Free energy of the three-species Widom–Rowlinson gas on the CdSO₄ net

The infinite CdSO₄ net has sites A and B in each cell (x,y,z). The bonds are A–A(0,1,0), A–B, A–B(0,0,−1), B–B(1,0,0) and their translates, where a bare letter means cell 0. Each site is empty (0, with n = 0) or holds a particle a, b or c (n = 1). cᵢⱼ is 1 for two particles of different species and otherwise 0. The Boltzmann weight has a factor (1 − cᵢⱼ) for each bond and (1/4)^nᵢ for each site. Z sums these weights on a box of N sites with free boundaries. Bound p = lim (ln Z)/N, which is −βf per site.

Bounds are rounded outwards (lower ones down, upper ones up). Gaps and percentages come from the printed numbers.

Label sublattices by x + y mod 2, and give the states 0, a, b, c independent probabilities (1, 0, 0, 0) on A₀ and B₁; (4/7, 1/7, 1/7, 1/7) on A₁ and B₀, which breaks no exclusion. By Gibbs–Bogoliubov, p is at least any state's entropy plus its mean log weight, here 0.5769 + (3/14) ln(1/4), so p ≥ 0.2798.

Order the sites by z, then y, then x, then letter, and write the weight as a product of one factor W per site, which depends on that site and on a few earlier ones, its shield. Summing over the last site turns its W into a number R(shield), and so on backwards, so each site multiplies Z by between min R and max R. Moving a positive factor from some sites in one W to their translates in another leaves p unchanged, and can make R more even. Each site is numbered 0, and its shield 1, 2, … is the first k of its list.
A: A(0,−1,0), B(0,0,−1), B(−1,0,0), B(0,1,−1), B(0,2,−1), B(0,−1,0), A(1,−1,0), B(1,0,−1)
B: A, B(−1,0,0), B(0,−1,0), A(1,−1,0), B(1,0,−1), B(1,−1,0), B(1,1,−1), B(0,−2,0)
Shield states are listed up to permuting the species. States that break an exclusion within the shield cannot occur, and are left out.

With nothing moved, only the sites that interact with site 0 matter.
A: W = (1 − c₀₁)(1 − c₀₂) · (1/4)^n₀, so R(00) = 1 + 3×1/4 = 7/4, R(0a) = R(a0) = R(aa) = 1 + 1/4 = 5/4, R(ab) = 1.
B: W = (1 − c₀₁)(1 − c₀₂) · (1/4)^n₀, so R(00) = 1 + 3×1/4 = 7/4, R(0a) = R(a0) = R(aa) = 1 + 1/4 = 5/4, R(ab) = 1.
Hence 1 × 1 ≤ e^(2p) ≤ 7/4 × 7/4, and 0.000 ≤ p ≤ 0.560.

At k = 2, move factors from 1 of A to 0 of A; 2 of A to 0 of B; 1 of B to 0 of A and 2 of B to 0 of B.
A: W = (1 − c₀₁)(1 − c₀₂) · (1/4)^n₀ · (6/7)^(2n₀ − n₁ − n₂), so R(00) = 1 + 3×9/49 = 76/49, R(0a) = R(a0) = 7/6 + 3/14 = 29/21, R(aa) = 49/36 + 1/4 = 29/18, R(ab) = 49/36.
B: W = (1 − c₀₁)(1 − c₀₂) · (1/4)^n₀ · (6/7)^(2n₀ − n₁ − n₂), so R(00) = 1 + 3×9/49 = 76/49, R(0a) = R(a0) = 7/6 + 3/14 = 29/21, R(aa) = 49/36 + 1/4 = 29/18, R(ab) = 49/36.
Hence 49/36 × 49/36 ≤ e^(2p) ≤ 29/18 × 29/18, and 0.308 ≤ p ≤ 0.477.

At k = 3, move factors from 1 of A to 0 of A; 2 of A to 0 of B; 1 of B to 0 of A; 2 of B to 0 of B and 1,2 of B to 0,3 of A.
A: W = (1 − c₀₁)(1 − c₀₂) · (1/4)^n₀ · (6/7)^(c₀₃ + n₀ − n₁ − n₂) · (7/9)^(n₀ − n₀n₃), so R(000) = 3/2, R(00a) = 155/98, R(0aa) = R(a0a) = 17/12, R(0ab) = R(a0b) = 29/21, R(aa0) = 343/216, R(aaa) = 49/36 + 7/24 = 119/72, R(aab) = 29/18, and otherwise R = 49/36.
B: W = (1 − c₀₁)(1 − c₀₂) · (1/4)^n₀ · (6/7)^(−c₁₂ + n₀) · (9/7)^(−n₀ + n₁ − n₁n₂ + n₂), and R = 1 + 3×1/6 = 3/2 always.
Hence 49/36 × 3/2 ≤ e^(2p) ≤ 119/72 × 3/2, and 0.356 ≤ p ≤ 0.454.

Next, arbitrary moved factors are optimized for each side separately, the lower one by a local search. The upper bound is then the Markov entropy decomposition, which replaces the entropy per site by that of a site given its shield. Gaps are relative to Δ ≈ 0.391, the midpoint of the best bounds.
k | shield states | p ≥ | p ≤ | gap/Δ | time
2 | 10 | 0.382 | 0.451 | 18% | 0.1 s
3 | 30 | 0.383 | 0.419 | 9.2% | 0.1 s
4 | 102 | 0.3851 | 0.3947 | 2.5% | 0.2 s
5 | 374 | 0.3899 | 0.3944 | 1.2% | 0.3 s
6 | 790 | 0.3901 | 0.3932 | 0.79% | 0.4 s
7 | 3,030 | 0.3902 | 0.3931 | 0.74% | 1 s
8 | 9,302 | 0.3904 | 0.3925 | 0.54% | 6 s

Adding B(0,1,−1) for A and A(1,−1,0) for B at k = 4 divides the gap by 3.8, while adding A(1,−1,0) for A and B(1,1,−1) for B at k = 7 removes 6.5% of it. The Bethe approximation, 0.3911, is not excluded by the bounds. At k = 5, the upper bound is 0.560 with nothing moved, 0.4503 with one-site factors, 0.3947 with pairs and 0.3944 with triples, as with all factors.

The local distribution that attains the k = 8 upper bound has, uncertified, ⟨nᵢ⟩ = 0.247, against 0.214 in the product state. With the weight (1/4)^(nᵢ) changed to w^(nᵢ), w = 5/24 gives p ≤ 0.3493 and w = 3/10 gives p ≤ 0.4393. As p is convex in ln w, with slope ⟨nᵢ⟩, chords to p ≥ 0.3904 prove 0.225 ≤ ⟨nᵢ⟩ ≤ 0.269, averaged over sites. For the entropy s = p − ⟨nᵢ⟩ ln(1/4) that means 0.702 ≤ s ≤ 0.766, out of ln 4 = 1.386.